Moment hierarchy for a compass–Γ-type model on the triangle-decorated kagome lattice, K = (−1, −1, −1), Γ = 0.2

Spins 1/2 with Pauli matrices σ = (X, Y, Z) sit on the infinite kagome lattice with an extra site joined to both ends of every bond. Its 2D cell has nine sites (A1 to A3, B1 to B6), and A2(0,1) is A2 shifted by (0,1) cells. Each cell's 18 bonds form three symmetry classes:
class 1, K₁ = −1: x-bonds A1–A2, A1–A3, A2–A3; y-bonds A1–A2(0,1), A1–A3(−1,1), A2–A3(−1,0) (original bonds, making a connected net)
class 2, K₂ = −1: x-bonds A1–B1, A2–B4, A3–B6; y-bonds A1–B2, A2–B3, A3–B5 (making three-site paths)
class 3, K₃ = −1: z-bonds A1–B4, A1–B5(−1,1), A2–B2(0,−1), A2–B6, A3–B1, A3–B3(1,0) (making three-site paths)
H = Σ K σᵞᵢσᵞⱼ + Γ Σ (σᵅᵢσᵝⱼ + σᵝᵢσᵅⱼ) counts each bond once, with Γ = 0.2. Here γ is the bond's own axis, and α and β are the other two. Bound the ground-state energy per site, e.

Bounds and proved ranges are rounded outwards (lower ends down, upper ends up). Gaps and percentages come from the printed numbers.

Let k₁, k₂, k₃ be the means of ⟨σᵞσᵞ⟩ over each class and g₁, g₂, g₃ those of ⟨σᵅσᵝ + σᵝσᵅ⟩ over each class. Then e = −(2/3)k₁ − (2/3)k₂ − (2/3)k₃ + (2/15)g₁ + (2/15)g₂ + (2/15)g₃. A symmetry that permutes the bonds' axes permutes X, Y and Z with them, by a rotation that includes time reversal if the permutation is odd. One bond is diagonal in Bell states, with levels 1, 1, −1.4, −0.6. Term by term, e ≥ −2 × 1.4 = −2.8000.

Any state bounds e from above. These repeat a unit along the given cell vectors, perhaps with commuting or disjoint gates on top, so that interval arithmetic can evaluate them on the infinite lattice.
optimized unit | repeated by | e ≤
27 unentangled spins | (1,0) (1,−3) | −0.9221
nine spins with 18 commuting gates exp(−iθSᶻSᶻ), one a bond, in local axes | (1,0) (0,1) | −1.0435
one 16-site and one 11-site cluster | (1,0) (1,−3) | −1.0459
one 16-site and one 11-site cluster joined by four 4-site gates | (1,0) (1,−3) | −1.0793

The matrix ⟨P†Q⟩ over any list of operators is positive semidefinite in every state. A ground state averaged over symmetries keeps its energy, so entries can be equated under translations and 6 point operations, and many vanish or coincide by spin symmetries and time reversal. Optimizing over the remaining entries, or moments, is a semidefinite program, whose dual certificate is verified in interval arithmetic. Lists are centred on A1 and B1, with 1 included, and reach is the sum of an operator's sites' distances from the centre, in bonds. For example, with A1, A2, A2(0,1), B1 as sites 0 to 3, the matrix's real part includes
P \ Q | X₀ | X₁ | X₃ | iZ₀Z₁ | iZ₀Z₃
X₀ | 1 | k₁ | k₂ | ⟨Y₀Z₁⟩ | ⟨Y₀Z₃⟩
X₁ | k₁ | 1 | ⟨X₁X₃⟩ | ⟨Z₀Y₁⟩ | 0
X₃ | k₂ | ⟨X₁X₃⟩ | 1 | 0 | ⟨Z₀Y₃⟩
iZ₀Z₁ | ⟨Y₀Z₁⟩ | ⟨Z₀Y₁⟩ | 0 | 1 | ⟨Z₁Z₃⟩
iZ₀Z₃ | ⟨Y₀Z₃⟩ | 0 | ⟨Z₀Y₃⟩ | ⟨Z₁Z₃⟩ | 1

rung | operators added (how many at each centre) | moments | e ≥ | relative gap to −1.0793 | seconds
1 | X, Y, Z to reach 1 (27+9); H's own bond strings to reach 1 (24+6) | 123 | −1.2814 | 19% | <0.1
2 | X, Y, Z to reach 2 (81+42); H's own bond strings to reach 2 (42+9) | 788 | −1.2743 | 18% | 0.5
3 | other Pauli strings on bonds to reach 1 (48+12) | 1088 | −1.1965 | 11% | 0.8
4 | X, Y, Z to reach 4 (327+225); other Pauli strings on bonds to reach 2 (84+18) | 4326 | −1.1835 | 9.7% | 44

Starting from rung 3's −1.1965, each group of operators is either dropped or extended by one shell, and the extensions' gains were used to choose rung 4:
operators | e ≥ if dropped | next reach (how many) | moments | e ≥ if extended
X, Y, Z | −1.2452 | 3 (183+108) | 1936 | −1.1873
H's own bond strings | −1.2031 | 3 (102+45) | 3185 | −1.1958
other Pauli strings on bonds | −1.2743 | 2 (84+18) | 2264 | −1.1924
Dropping other Pauli strings on bonds costs most, 0.0778 or 66% of that rung's gap. Of the extensions that were run, that of X, Y, Z gains most, 0.0092 or 7.8% of that rung's gap.

Rung 4 raises the −2.8000 found by hand to −1.1835, with a separate certificate that isn't printed. So −1.1835 ≤ e ≤ −1.0793, which is 0.1572 to 0.2614 below the unentangled state's −0.9221. Minimizing and maximizing a mean under rung 3 and e ≤ −1.0793 bounds it too.
symmetry-averaged mean | rung 4, uncertified | best trial state | proved range
k₁ | 0.396 | 0.391 | 0.067 to 0.572
k₂ | 0.507 | 0.513 | 0.186 to 0.680
k₃ | 0.495 | 0.392 | not run
g₁ | −0.458 | −0.339 | not run
g₂ | −0.799 | −0.601 | not run
g₃ | −0.630 | −0.670 | −1.267 to 0.467

At other values of Γ, rung 3 and a state with commuting gates, its repeating unit and angles chosen afresh for each row, give these bounds, beside some of the rung's uncertified means:
Γ | e ≥ | e ≤ | relative gap | g₁ | g₂ | g₃
−0.4 | −1.5142 | −1.4258 | 6.2% | 0.62 | 0.89 | 0.84
−0.2 | −1.2128 | −1.1302 | 7.3% | 0.58 | 0.83 | 0.71
0 | −0.9918 | −0.8993 | 10% | 0.00 | 0.00 | 0.00
0.4 | −1.4770 | −1.2975 | 14% | −0.51 | −0.91 | −0.80
0.6 | −1.7803 | −1.5624 | 14% | −0.52 | −0.94 | −0.87
1 | −2.4130 | −2.1154 | 14% | −0.53 | −0.96 | −0.92